Temple and Schur bounds for Ni₂Cr as a triangle

Sites 1, 3 are Ni²⁺ (s = 1); site 2 is Cr³⁺ (s = 3/2). H = Σ J Sᵢ·Sⱼ over 3 bonds (model values, cm⁻¹):
J = 25 on 1–2
J = 20 on 2–3
J = 16 on 1–3
Bound E(S), the lowest energy of total spin S, and find the ground state's spin.

Bounds are rounded outwards (lower ones down, upper ones up), and the squared elements w and the terms of Schur's sum are rounded up. Errors and differences come from the printed numbers.

With S(…) summing spins, H is H₀ = 25 S₁·S₂ + 20 S(1,2)·S₃ plus V = −4 S₁·S₃. If S(1,2) has spin a, H₀ has Kambe's levels ε = 2.5 a(a+1) + 10 S(S+1) − 91.875. Also −4 S₁·S₃ ≥ −4×1×1 = −4.

By Weyl, a sector's nth level is at least its nth ε − 4; ρ is this bound for n = 2. Its first Kambe state has ⟨H⟩ = η ≥ E, where each bond of V adds J × projection factors × the dot product of the groups it joins. V's squared elements w to other states follow from 6j symbols, and only nonzero ones are listed. Temple gives E ≥ η − Σw/(ρ − η) if η < ρ. The Schur complement gives E ≥ L if L < ρ and Σ w/(ε − 4 − L) ≤ η − L.

S = 3/2, 3 multiplets: a = 1/2 at ε = −52.5, 3/2 at −45, 5/2 at −32.5.
  η = −52.5 − 4×(−2/3)×(1/2) = −307/6, between −51.167 and −51.166, and ρ = −49.
  To a = 3/2 at −45: w = 4²×25/18 < 22.23
  Temple: E ≥ −51.167 − 22.23/2.166 ≥ −61.44, worse than Weyl's −56.5.
  Schur: L = −54.93 works, as 22.23/5.93 ≤ 3.749 ≤ 3.763.

S = 1/2, 2 multiplets: a = 1/2 at ε = −82.5, 3/2 at −75.
  η = −82.5 − 4×(−2/3)×(−1) = −511/6, between −85.167 and −85.166, and ρ = −79.
  To a = 3/2 at −75: w = 4²×5/9 < 8.889
  Temple: E ≥ −85.167 − 8.889/6.166 ≥ −86.61, worse than Weyl's −86.5.
  Schur: L = −86.38 works, as 8.889/7.38 ≤ 1.205 ≤ 1.213.

Diagonalization certifies −53.557 ≤ E(3/2) ≤ −53.556. Errors from that upper end, relative to η − E ≈ −51.166 + 53.556 = 2.39, with Schur and Ritz keeping the lowest Kambe states exactly:
  Weyl: ≥ −56.5 (123%)
  Temple: ≥ −61.44 (330%)
  1 state: ≥ −54.93 (57%), ≤ −51.166 (100%)
  2 states: ≥ −53.594 (1.6%), ≤ −53.491 (2.7%)
Second-order perturbation theory, −51.166 − 22.23/7.5 ≈ −54.13, is too low by 24% of η − E.

For other spins Weyl gives E(5/2) ≥ 1 from a = 3/2, E(7/2) ≥ 83.5 from a = 5/2. So S = 1/2 is lowest, by between −53.557 + 85.166 = 31.609 and −53.556 + 86.38 = 32.824 cm⁻¹.